Free energy of a lattice gas with plaquette interactions

Each site of the infinite square lattice is empty (0) or occupied (1). Every 2×2 block has Boltzmann weight 2 with one particle or just a diagonal pair; 1 with just an adjacent pair, three particles or four particles; and is otherwise forbidden. Bound κ = lim Z^(1/N), where Z sums these weights on a rectangle of N sites with free boundaries. The free energy per site is −kT ln κ.

Bounds are rounded outwards (lower ones down, upper ones up), and the gaps between them come from the printed numbers.

Let λₙ and μₙ be the growth factors of Z per row on an open strip and on a cylinder, with rows of n sites. Building Z column by column instead uses a matrix S that is symmetric, because the weights are mirror symmetric. Rayleigh's principle for S, with half of a strip as trial vector, gives κ^(n−m) ≥ λₙ/λₘ for odd m < n, and tr Sⁿ gives κⁿ ≤ μₙ for even n (Calkin–Wilf).

Each growth factor is the top eigenvalue of a transfer matrix T. Rows equivalent under spatial symmetry form one class. Entry (i, j) sums the weights of all rows of class j that can follow one of class i. Rows that are forbidden, or that nothing can follow, are left out.

Strip of 1, on 0, 1: T = [1 1; 1 1], so λ₁ = 2.
Strip of 2, on 00, 01, 11: T = [0 4 1; 2 3 1; 1 2 1] has the characteristic factor x³ − 4x² − 8x + 3, so λ₂ ≈ 5.3827.
Cylinder of 2, joined both ways round, on 00, 01, 11: T = [0 8 1; 4 5 1; 1 2 1] has the characteristic factor x³ − 6x² − 30x + 21, so μ₂ ≈ 9.0565.
Strip of 3, on 000, 001, 010, 011, 101, 111: T = [0 0 4 4 4 1; 0 4 4 4 2 1; 4 8 1 2 4 1; 2 4 1 2 2 1; 4 4 4 4 1 1; 1 2 1 2 1 1] maps (33, 37, 48, 28, 43, 18) to (494, 556, 722, 422, 645, 272), so 494/33 ≤ λ₃ ≤ 272/18. Numerically, λ₃ ≈ 15.029.
Cylinder of 3, on 000, 001, 011, 111: T = [0 0 12 1; 0 16 8 1; 4 8 5 1; 1 3 3 1] maps (7, 20, 12, 5) to (149, 421, 253, 108), so 421/20 ≤ μ₃ ≤ 108/5. Numerically, μ₃ ≈ 21.074.
Strip of 4, on 0000, 0001, 0010, 0011, 0101, 0110, 0111, 1001, 1011, 1111: T = [0 0 0 0 16 4 4 0 8 1; 0 0 8 4 12 4 4 0 6 1; 0 8 8 4 10 2 3 8 6 1; 0 4 4 2 6 2 3 4 4 1; 8 12 10 6 9 2 3 4 5 1; 4 8 4 4 4 1 2 4 4 1; 2 4 3 3 3 1 2 2 3 1; 0 0 16 8 8 4 4 0 4 1; 4 6 6 4 5 2 3 2 3 1; 1 2 2 2 2 1 2 1 2 1] maps (31, 36, 46, 27, 53, 31, 20, 41, 31, 13) to (1313, 1515, 1943, 1123, 2233, 1288, 843, 1717, 1299, 542), so 1288/31 ≤ λ₄ ≤ 1313/31. Numerically, λ₄ ≈ 42.048.
Cylinder of 4, on 0000, 0001, 0011, 0101, 0111, 1111: T = [0 0 0 32 16 1; 0 16 16 20 12 1; 0 16 12 8 8 1; 16 40 16 17 10 1; 4 12 8 5 6 1; 1 4 4 2 4 1] maps (27, 30, 19, 45, 15, 6) to (1686, 1870, 1194, 2857, 941, 379), so 1870/30 ≤ μ₄ ≤ 2857/45. Numerically, μ₄ ≈ 62.884.
Cylinder of 6, on 000000, 000001, 000011, 000101, 000111, 001001, 001011, 001111, 010101, 010111, 011011, 011111, 111111: T = [0 0 0 0 0 0 0 0 128 96 48 24 1; 0 0 0 64 16 0 128 16 80 68 32 20 1; 0 0 16 64 16 0 80 12 32 40 20 16 1; 0 64 64 96 32 64 144 24 68 56 20 17 1; 0 16 16 32 12 16 56 12 20 28 12 13 1; 0 0 0 128 32 128 192 32 32 40 24 16 1; 0 64 40 72 28 48 100 22 20 28 14 13 1; 0 16 12 24 12 16 44 13 8 16 8 10 1; 64 240 96 204 60 48 120 24 65 51 12 15 1; 16 68 40 56 28 20 56 16 17 23 8 11 1; 16 64 40 40 24 24 56 16 8 16 9 10 1; 4 20 16 17 13 8 26 10 5 11 5 8 1; 1 6 6 6 6 3 12 6 2 6 3 6 1] maps (82, 101, 65, 148, 49, 147, 96, 36, 223, 74, 64, 27, 11) to (39379, 48591, 31227, 71554, 23802, 70987, 46330, 17341, 107753, 35645, 30777, 13049, 5324), so 39379/82 ≤ μ₆ ≤ 23802/49. Numerically, μ₆ ≈ 482.64.

Each eigenvalue lies between a Rayleigh quotient and the largest ratio (Tv)ᵢ/vᵢ of a positive vector (Collatz–Wielandt), and what follows uses those enclosures unrounded, or the exact values. The table skips some odd n, takes the best m, and gives the least gap so far in ln κ over the estimated entropy, Δ ≈ 0.502 per site.
n | m | κ ≥ | κ ≤ | gap/Δ | time
2 | 1 | 2.6913 | 3.0095 | 22% | <0.01 s
3 | 1 | 2.7412 | – | 19% | <0.01 s
4 | 3 | 2.7978 | 2.8161 | 1.3% | <0.01 s
5 | 3 | 2.7985 | – | 1.2% | <0.01 s
6 | 5 | 2.7991 | 2.8008 | 0.12% | <0.01 s
8 | 7 | 2.79919 | 2.79936 | 0.012% | <0.01 s
10 | 9 | 2.799201 | 2.799221 | 0.0014% | <0.01 s
12 | 11 | 2.7992028 | 2.7992052 | 0.00017% | 0.02 s
14 | 13 | 2.79920303 | 2.79920332 | 2.1×10⁻⁵% | 0.1 s
16 | 15 | 2.799203059 | 2.799203096 | 2.6×10⁻⁶% | 0.6 s

Parity matters here: λ₅/λ₄ = 2.79935 exceeds κ and μ₃^(1/3) = 2.762 is below κ. The trial vector may also weight the states 0, 1 along each side of the strip: (5, 4) lifts √(λ₃/λ₁) from 2.7412 to 2.7586, and (14, 15) lifts √(λ₅/λ₃) from 2.798585 to 2.798669.

Altogether 1.029334754 ≤ ln κ ≤ 1.029334769. With all weights raised to the powers 1 ∓ 0.0005, μ₁₆ gives κ ≤ 2.798465242 and κ ≤ 2.799941323. As ln κ is convex in that power, chords to κ ≥ 2.799203059 bound its slope, the mean log weight per site: 0.52723 ≤ ⟨ln w⟩ ≤ 0.52742. So the entropy has 0.50191 ≤ ln κ − ⟨ln w⟩ ≤ 0.50211.